Anticommuting sets for a cluster–Ising model on an open chain of six sites

Each site has a spin ½ with Pauli matrices X, Y, Z, and a string is a product of these. Enclose the lowest eigenvalue E₀ of
  (a) H = −4X₁Z₂ − 2Z₁X₂Z₃ − 2Z₂X₃Z₄ − 2Z₃X₄Z₅ − 2Z₄X₅Z₆ − 4Z₅X₆ + Z₁Z₂ − Z₂Z₃ + Z₃Z₄ − Z₄Z₅ + Z₅Z₆
  (b) H = −4X₁Z₂ − 4Z₁X₂Z₃ − 4Z₂X₃Z₄ − 4Z₃X₄Z₅ − 4Z₄X₅Z₆ − 4Z₅X₆ + 2X₁X₂ + 2X₂X₃ − 3X₃X₄ + 2X₄X₅ + 2X₅X₆

Bounds are rounded outwards (lower ones down, upper ones up). Percentages come from the rounded numbers as printed.

(a) Giving each term its own lowest eigenvalue, E₀ ≥ −21. These terms anticommute:
  X₁Z₂ with Z₁Z₂
  Z₁X₂Z₃ with Z₁Z₂, Z₂Z₃
  Z₂X₃Z₄ with Z₂Z₃, Z₃Z₄
  Z₃X₄Z₅ with Z₃Z₄, Z₄Z₅
  Z₄X₅Z₆ with Z₄Z₅, Z₅Z₆
  Z₅X₆ with Z₅Z₆
A sum Σ aP of mutually anticommuting strings squares to Σ a², so it is at least −√(Σ a²). Splitting the terms into such groups,
  −4X₁Z₂ + Z₁Z₂ ≥ −√(16 + 1) = −√17
  −Z₂Z₃ − 2Z₂X₃Z₄ ≥ −√(1 + 4) = −√5
  Z₃Z₄ − 2Z₃X₄Z₅ ≥ −√(1 + 4) = −√5
  −Z₄Z₅ − 2Z₄X₅Z₆ ≥ −√(1 + 4) = −√5
  −4Z₅X₆ + Z₅Z₆ ≥ −√(16 + 1) = −√17
  −2Z₁X₂Z₃ ≥ −2
and E₀ ≥ −2 − 3√5 − 2√17 ≥ −16.9545.

Putting a = ⟨P⟩ gives Σ⟨P⟩² ≤ 1 on any such set. These inequalities can be added with weights, even where the sets overlap. The weighted sets
  6 × {X₁Z₂, Z₁Z₂}
  3 × {Z₁X₂Z₃, Z₂Z₃}
  1 × {Z₂X₃Z₄, Z₂Z₃}
  2 × {Z₂X₃Z₄, Z₃Z₄}
  2 × {Z₃X₄Z₅, Z₃Z₄}
  1 × {Z₃X₄Z₅, Z₄Z₅}
  3 × {Z₄X₅Z₆, Z₄Z₅}
  6 × {Z₅X₆, Z₅Z₆}
add up to 6⟨X₁Z₂⟩² + 3⟨Z₁X₂Z₃⟩² + 3⟨Z₂X₃Z₄⟩² + 3⟨Z₃X₄Z₅⟩² + 3⟨Z₄X₅Z₆⟩² + 6⟨Z₅X₆⟩² + 6⟨Z₁Z₂⟩² + 4⟨Z₂Z₃⟩² + 4⟨Z₃Z₄⟩² + 4⟨Z₄Z₅⟩² + 6⟨Z₅Z₆⟩² ≤ 24. By Cauchy–Schwarz, with each squared coupling divided by its coefficient in that sum,
  ⟨H⟩² ≤ 24·(16/6 + 4/3 + 4/3 + 4/3 + 4/3 + 16/6 + 1/6 + 1/4 + 1/4 + 1/4 + 1/6) = 282,
so E₀ ≥ −√282 ≥ −16.7929.

For an upper bound, start from the state with X₁Z₂ = Z₁X₂Z₃ = Z₂X₃Z₄ = Z₃X₄Z₅ = Z₅X₆ = Z₄X₅Z₆ = 1. With c = cos θ and s = sin θ, U = exp(iθG/2) has U†PU = cP + i·sPG if P anticommutes with G. Apply U in turn for
  G = Y₄Z₅, c₁ = 24/25, s₁ = −7/25
  G = Y₅Z₆, c₂ = 24/25, s₂ = 7/25
  G = Z₁Y₂, c₃ = 24/25, s₃ = 7/25
Only products of the fixed strings have nonzero means in the starting state, so ⟨X₁Z₂⟩ = ⟨Z₅X₆⟩ = 1, ⟨Z₁X₂Z₃⟩ = c₃ = 24/25, ⟨Z₂X₃Z₄⟩ = c₁c₃ = 576/625, ⟨Z₃X₄Z₅⟩ = c₁c₂ = 576/625, ⟨Z₄X₅Z₆⟩ = c₂ = 24/25, ⟨Z₁Z₂⟩ = ⟨Z₅Z₆⟩ = 0, ⟨Z₂Z₃⟩ = s₃ = 7/25, ⟨Z₃Z₄⟩ = s₁ = −7/25, ⟨Z₄Z₅⟩ = s₂ = 7/25. This gives ⟨H⟩ = −4 − 2·(24/25) − 2·(576/625) − 2·(576/625) − 2·(24/25) − 4 − 7/25 − 7/25 − 7/25 = −16.3664.

Hence −16.7929 ≤ E₀ ≤ −16.3664, a gap of 2.6% of the trial energy's depth below the spectrum's mean (at 0). Numerically (uncertified) E₀ ≈ −16.5453, so the lower bound has 58% of the slack. In the numerical ground state the sets have Σ⟨P⟩² ≈ 1.00, 0.97, 0.94, 0.94, 0.94, 0.94, 0.97, 1.00. Equality in the bound would need, among other things, ⟨Z₂Z₃⟩ ≈ 0.36, ⟨Z₄Z₅⟩ ≈ 0.36 and ⟨Z₃Z₄⟩ ≈ −0.36, where that state has 0.25, 0.25 and −0.26.

(b) Term by term, E₀ ≥ −35. These terms anticommute:
  X₁Z₂ with X₁X₂, X₂X₃
  Z₁X₂Z₃ with X₁X₂, X₂X₃, X₃X₄
  Z₂X₃Z₄ with X₁X₂, X₂X₃, X₃X₄, X₄X₅
  Z₃X₄Z₅ with X₂X₃, X₃X₄, X₄X₅, X₅X₆
  Z₄X₅Z₆ with X₃X₄, X₄X₅, X₅X₆
  Z₅X₆ with X₄X₅, X₅X₆
Grouping the terms,
  2X₁X₂ − 4X₁Z₂ ≥ −√(4 + 16) = −2√5
  2X₂X₃ − 4Z₁X₂Z₃ ≥ −√(4 + 16) = −2√5
  −3X₃X₄ − 4Z₂X₃Z₄ ≥ −√(9 + 16) = −5
  2X₄X₅ − 4Z₅X₆ ≥ −√(4 + 16) = −2√5
  −4Z₃X₄Z₅ + 2X₅X₆ ≥ −√(16 + 4) = −2√5
  −4Z₄X₅Z₆ ≥ −4
and E₀ ≥ −9 − 8√5 ≥ −26.8886.

The weighted sets
  1 × {X₁Z₂, X₁X₂}
  1 × {Z₁X₂Z₃, X₃X₄}
  1 × {Z₂X₃Z₄, X₃X₄}
  1 × {Z₃X₄Z₅, X₂X₃}
  1 × {Z₅X₆, X₅X₆}
  1 × {Z₄X₅Z₆, X₄X₅}
add up to ⟨X₁Z₂⟩² + ⟨Z₁X₂Z₃⟩² + ⟨Z₂X₃Z₄⟩² + ⟨Z₃X₄Z₅⟩² + ⟨Z₄X₅Z₆⟩² + ⟨Z₅X₆⟩² + ⟨X₁X₂⟩² + ⟨X₂X₃⟩² + 2⟨X₃X₄⟩² + ⟨X₄X₅⟩² + ⟨X₅X₆⟩² ≤ 6. By Cauchy–Schwarz,
  ⟨H⟩² ≤ 6·(16 + 16 + 16 + 16 + 16 + 16 + 4 + 4 + 9/2 + 4 + 4) = 699,
so E₀ ≥ −√699 ≥ −26.4387.

For an upper bound, start from the state with X₁Z₂ = Z₁X₂Z₃ = Z₂X₃Z₄ = Z₃X₄Z₅ = Z₅X₆ = Z₄X₅Z₆ = 1. Apply U for
  G = Z₂Y₄, c₁ = 40/41, s₁ = −9/41
Then ⟨X₁Z₂⟩ = ⟨Z₅X₆⟩ = 1, ⟨Z₁X₂Z₃⟩ = ⟨Z₂X₃Z₄⟩ = ⟨Z₃X₄Z₅⟩ = ⟨Z₄X₅Z₆⟩ = c₁ = 40/41, ⟨X₁X₂⟩ = ⟨X₂X₃⟩ = ⟨X₄X₅⟩ = ⟨X₅X₆⟩ = 0, ⟨X₃X₄⟩ = −s₁ = 9/41. This gives ⟨H⟩ = −4 − 4·(40/41) − 4·(40/41) − 4·(40/41) − 4·(40/41) − 4 − 3·(9/41) = −995/41 ≤ −24.2682.

Hence −26.4387 ≤ E₀ ≤ −24.2682, a gap of 8.9% of the trial energy's depth below the spectrum's mean (at 0). Numerically E₀ ≈ −24.9057, so the lower bound has 71% of the slack. In the ground state the sets have Σ⟨P⟩² ≈ 0.98, 0.95, 0.93, 0.92, 0.98, 0.93. Equality in the bound would need, among other things, ⟨X₂X₃⟩ ≈ −0.45, ⟨X₄X₅⟩ ≈ −0.45 and ⟨X₁X₂⟩ ≈ −0.45, where that state has −0.14, −0.14 and −0.18.